Effective mass along ∇x from the ground state's density, in a body-centred tetragonal lattice with space group I4₁md

In the infinite continuum, H = −∇² + (∇²√ρ)/√ρ has ground state √ρ, where

ρ = 1 − 0.4 C₁ − 0.4 C₂
C₁ = cos x cos z − cos y sin z
C₂ = cos x cos y cos 2z

The coordinates are the phases of the reciprocal basis vectors, in which ∇² = ∂x² + ∂y² + 0.75∂z². For small k along ∇x the lowest band is φ|k|². Bound φ = m/m*, which is also a mean-field condensate's superfluid fraction at this density.

Bounds are rounded outwards (lower ones down, upper ones up). Percentages come from the printed numbers.

For periodic u, the state √ρ exp(iκ(x + u)) has energy κ²J, where J = ⟨ρ|∇(x + u)|²⟩ is a mean over the cell. The best u is exact to order κ², so φ = min J. Subdividing the cell proves 0.16 ≤ ρ ≤ 1.84, so φ ≥ 0.16. By Cauchy–Schwarz, any conserved current also gives a lower bound. A uniform one gives φ ≥ 1/⟨1/ρ⟩ ≥ 0.86, and straight streamlines (Leggett) the mean of each line's harmonic mean, φ ≥ 0.93. At fixed x, ρ averages to 1, so no u(x) improves on φ ≤ 1.

Any u has a residual r = ∇·ρ∇(x + u), and correcting it would lower J by exactly ⟨r (−∇·ρ∇)⁻¹ r⟩. Replacing ρ there by its extremes puts the minimum between J − R/0.16 and J − R/1.84, where R = ⟨r (−∇²)⁻¹ r⟩. These 14 waves are needed, with −∇²f = tf:

wave | t | mean square
f₁ = sin x cos z | 1.75 | 1/4
f₂ = sin x cos y cos 2z | 5 | 1/8
f₃ = sin x sin z | 1.75 | 1/4
f₄ = sin 2x | 4 | 1/2
f₅ = sin x cos y sin 2z | 5 | 1/8
f₆ = sin 2x cos y cos z | 5.75 | 1/8
f₇ = sin x cos 2y sin z | 5.75 | 1/8
f₈ = sin 2x cos 2z | 7 | 1/4
f₉ = sin x sin 3z | 7.75 | 1/4
f₁₀ = sin 2x cos 2y | 8 | 1/4
f₁₁ = sin 2x cos y cos 3z | 11.75 | 1/8
f₁₂ = sin x cos 2y sin 3z | 11.75 | 1/8
f₁₃ = sin 2x cos 4z | 16 | 1/4
f₁₄ = sin 2x cos 2y cos 4z | 20 | 1/8

∇x·∇C₁ = −f₁ and ∇x·∇C₂ = −f₂. So u = 0 has r = 0.4 f₁ + 0.4 f₂ and R = 0.4²×(1/4)/1.75 + 0.4²×(1/8)/5 ≈ 0.02686, giving 0.832 ≤ φ ≤ 0.986, which gains nothing from below. Next vary u in f₁ and f₂.

−∇·(C₁∇f₁) = (1/2) f₄ − (5/4) f₅ + (7/8) f₈
−∇·(C₂∇f₁) = (5/16) f₆ + (17/16) f₁₁
−∇·(C₁∇f₂) = (5/8) f₃ + (9/8) f₆ + (9/8) f₇ − (11/8) f₉ + (15/8) f₁₁ − (15/8) f₁₂
−∇·(C₂∇f₂) = (1/4) f₄ + (1/2) f₁₀ + f₁₃ + (5/4) f₁₄

With coefficients c₁ and c₂, J = 1 − 0.2 c₁ − 0.1 c₂ + 0.4375 c₁² + 0.625 c₂². Near its minimum, u = 0.23 f₁ + 0.08 f₂ has J ≈ 0.97314 and
r = −0.0025 f₁ + 0.02 f₃ + 0.054 f₄ − 0.115 f₅ + 0.06475 f₆ + 0.036 f₇ + 0.0805 f₈ − 0.044 f₉ + 0.016 f₁₀ + 0.15775 f₁₁ − 0.06 f₁₂ + 0.032 f₁₃ + 0.04 f₁₄.
Then R ≈ 0.00150 (its largest parts being 24% from f₄, 22% from f₅ and 18% from f₁₁), so 0.9637 ≤ φ ≤ 0.9724. The best u has the symmetry of ∇x·∇ρ, and all such waves up to a cutoff give:

symmetrized waves in u | J ≤ | φ ≥ | φ ≤ | width/(1 − φ) | time
6 with t ≤ 5 | 0.9724 | 0.9671 | 0.9720 | 17% | 4 ms
14 with t ≤ 7.75 | 0.9720 | 0.9691 | 0.9717 | 9.1% | 9 ms
33 with t ≤ 13.75 | 0.97147 | 0.97087 | 0.97142 | 1.9% | 1 ms
75 with t ≤ 23.75 | 0.971348 | 0.971253 | 0.971340 | 0.30% | 2 ms
167 with t ≤ 43 | 0.971327 | 0.971314 | 0.971326 | 0.042% | 12 ms
371 with t ≤ 71.75 | 0.9713234 | 0.9713222 | 0.9713233 | 0.0038% | 37 ms

So 1.0295233 ≤ m*/m ≤ 1.0295245. Second order in ρ − 1 gives 1 − 0.02686, which is provably too high, by about 6.3% of 1 − φ. Along ∇z, φ lies in [0.9486, 0.9487], so that direction is heavier.

Changing the modulation gives:

ρ | second order | certified φ
1 − 0.2 C₁ − 0.2 C₂ | 0.9933 | [0.9931, 0.9932]
1 − 0.4 C₂ | 0.9960 | [0.9959, 0.9960]
1 − 0.4 C₁ | 0.9771 | [0.9762, 0.9763]